A moment hierarchy for spins 5/2 on a polyhedron of 24 triangles and 6 quadrilaterals

All 20 sites have spin s = 5/2. H = Σ J Sᵢ·Sⱼ over 48 bonds:
J = 1 on the path 1–2–…–20, 1–10, 1–20, 2–4, 2–7, 2–17, 2–18, 3–5, 3–10, 4–6, 4–7, 5–9, 5–10, 6–9, 7–16, 7–17, 8–15, 9–12, 9–13, 10–12, 11–14, 11–20, 12–14, 13–15, 14–20, 15–19, 15–20, 16–19, 17–19, 18–20
It has 3.7×10¹⁵ states and 12 site symmetries. Enclose its ground-state energy E₀.

Bounds, including those in the coupled state's steps, are rounded outwards (lower ones down, upper ones up). Gaps and percentages come from the printed bounds.

Luttinger–Tisza. As a matrix, J + diag(μ) ⪰ 0 for μ = 2.79 on {1,8}, 4.18 on {2,7,9,10,15,20}, 1.91 on {3,6,11,13,16,18} and 1.65 on {4,5,12,14,17,19}. Then H + ½Σ μSᵢ² is a sum of squares, and E₀ ≥ −½Σ μ s(s+1) = −½(2×2.79×8.75 + 6×4.18×8.75 + 6×1.91×8.75 + 6×1.65×8.75) ≥ −227.59. With s² instead, unentangled states have ⟨H⟩ ≥ −162.57.

Or split H into solvable pieces and their symmetry images, and add up the minima. S(A) sums the spins on the sites A:
  0.5 S₁·S(2,10,20) ≥ −0.5×(5/2)×(15/2 + 1) = −10.625; likewise S₈·S(7,9,15)
  0.5 S₂·S(1,3,18) ≥ −0.5×(5/2)×(15/2 + 1) = −10.625 [6 images]
  0.25 S(2,3,4)² ≥ 0.25×(1/2)×(3/2) = 0.1875 [12 images]
  0.25 S(2,4,7)² ≥ 0.25×(1/2)×(3/2) = 0.1875; likewise S(2,7,17)², S(5,9,10)², S(9,10,12)², S(14,15,20)² and S(15,19,20)²
  0.25 S(3,4,5)² ≥ 0.25×(1/2)×(3/2) = 0.1875; likewise S(4,5,6)², S(11,12,14)², S(12,13,14)², S(16,17,19)² and S(17,18,19)²
Pairs in several pieces get their full J: 2×0.5 = 1 on 1–2, 2–3, 2–4, 2–7, 3–4, 4–5 (and pairs equivalent by symmetry). Subtract the squares' s(s+1) terms, 18×8.75 = 157.5. So E₀ ≥ −2×10.625 − 6×10.625 + 12×0.1875 + 6×0.1875 + 6×0.1875 − 157.5 = −238. Luttinger–Tisza's optimum would make 0.5 S₂·S(1,3,18) ≈ −12.3, below its minimum.

From above, couple spins of sizes a and b to c (a ⊗ b → c), step by step. In a coupled state Sᵢ acts as gᵢS(A) (projection theorem), with g = 1 at first. Joining A to B adds the energy K times the product S(A)·S(B), where K = Σ J gᵢgⱼ over the bonds between them:
  Align S(1,3,7,18) to 10: g = 1/4.
  Align S(6,8,10,13) to 10: g = 1/4.
  Align S(11,15) to 5: g = 1/2.
  Align S(16,20) to 5: g = 1/2.
  S₄ with S₅, 5/2 ⊗ 5/2 → 0: product (0 − 8.75 − 8.75)/2 = −8.75, K = 1, energy −8.75.
  S(1,3,7,18) with S₂, 10 ⊗ 5/2 → 15/2: product (63.75 − 110 − 8.75)/2 = −27.5, K = 4×1×(1/4) = 1, energy −27.5; g scales by (110 − 27.5)/63.75 = 22/17 and −5/17.
  S(1,2,3,7,18) with S(11,15), 15/2 ⊗ 5 → 25/2: product (168.75 − 63.75 − 30)/2 = 37.5, K = 0, energy 0; g scales by (63.75 + 37.5)/168.75 = 3/5 and 2/5.
  S₁₇ with S₁₉, 5/2 ⊗ 5/2 → 0: product (0 − 8.75 − 8.75)/2 = −8.75, K = 1, energy −8.75.
  S(6,8,10,13) with S₉, 10 ⊗ 5/2 → 15/2: product (63.75 − 110 − 8.75)/2 = −27.5, K = 4×1×(1/4) = 1, energy −27.5; g scales by (110 − 27.5)/63.75 = 22/17 and −5/17.
  S₁₂ with S₁₄, 5/2 ⊗ 5/2 → 0: product (0 − 8.75 − 8.75)/2 = −8.75, K = 1, energy −8.75.
  S(1,2,3,7,11,15,18) with S(6,8,9,10,13), 25/2 ⊗ 15/2 → 5: product (30 − 168.75 − 63.75)/2 = −101.25, K = 4×1×(33/170)×(11/34) + 3×1×(1/5)×(11/34) = 1287/2890, energy < −45.089; g scales by (168.75 − 101.25)/30 = 9/4 and −5/4.
  S(1,2,3,6…11,13,15,18) with S(16,20), 5 ⊗ 5 → 0: product (0 − 30 − 30)/2 = −30, K = 3×1×(297/680)×(1/2) + 3×1×(9/20)×(1/2) = 1809/1360, energy −5427/136.
So E₀ ≤ −3×8.75 − 2×27.5 − 45.089 − 5427/136 < −166.24, with S = 0.

Matrix-product states of spin 0 keeping 10, 30, 100 and 300 multiplets (150 s) certify E₀ ≤ −170.74, −177.16, −179.75 and −180.71. From below, minimize ⟨H⟩ over moments that obey ⟨O†O⟩ ≥ 0 for O in a growing span of operators, and two commutator conditions that any ground state meets. Quadratics are Sᵢ·Sⱼ, Sᵢ×Sⱼ and the symmetric traceless tensors SᵢᵃSⱼᵇ (also with i = j). Gaps are relative to the best trial energy, −180.71:
  the identity and the 20 spins, which is Luttinger–Tisza with the best μ (26 moments, <0.1 s): E₀ ≥ −227.22, gap 26%
  + quadratics on the 48 bonds (402 moments, 0.3 s): E₀ ≥ −186.30, gap 3.1%
  + quadratics on 126 pairs within distance 2 (1471 moments, 4 s): E₀ ≥ −185.03, gap 2.4%
  + quadratics on all 190 pairs (1687 moments, 9 s): E₀ ≥ −184.43, gap 2.1%
  + ⟨[H, Sᵢ·Sⱼ×Sₖ]⟩ = 0 (1687 moments, 12 s): E₀ ≥ −184.25, gap 2.0%
  + ⟨[O†, [H, O]]⟩ ≥ 0 (1687 moments, 44 s): E₀ ≥ −183.90, gap 1.8%
So −9.195 ≤ E₀/20 ≤ −9.035. Entanglement gains at least −162.57 + 180.71 = 18.14, and the enclosure's width, 3.19, is 18% of that.

The quadratics gain 42.79 in reaching −184.43. That bound falls to −189.18 (11% of the gain lost) without Sᵢ·Sⱼ, falls to −217.14 (76% of the gain lost) without Sᵢ×Sⱼ and falls to −184.51 (under 1% of the gain lost) without the tensors.

Uncertified mean ⟨Sᵢ·Sⱼ⟩ in the last relaxation (trial state in brackets), for 66 of the 190 pairs:
  distance 1: −6.30 (−6.31) on 6 pairs like 1–2, −6.28 (−6.39) on 12 pairs like 2–3, −2.28 (−2.06) on 12 pairs like 2–4, −4.43 (−4.74) on 3 pairs like 2–7, −0.70 (−0.42) on 12 pairs like 3–4, −7.23 (−7.38) on 3 pairs like 4–5
  distance 2: 5.74 (5.93) on 6 pairs like 1–3
  distance 3: −5.75 (−6.00) on 6 pairs like 1–6
  distance 4: 5.57 (5.62) on 6 pairs like 2–13
The pieces' gap of 32% arises as the trial state's unrounded correlations give 0.5 S₁·S(2,10,20) ≈ −9.5 against −10.625, 0.5 S₂·S(1,3,18) ≈ −9.5 against −10.625, 0.25 S(2,3,4)² ≈ 2.1 against 0.1875, 0.25 S(2,4,7)² ≈ 2.1 against 0.1875 and 0.25 S(3,4,5)² ≈ 2.5 against 0.1875.

With ⟨H⟩ at most the trial energy, quadratics and commutators certify that in any ground state ⟨Sᵢ·Sⱼ⟩, averaged over the 12 pairs like 3–4, is in [−2.95, 0.18], which leaves its sign open. Likewise S(S+1) ≤ 29.7, so the total spin is at most 4.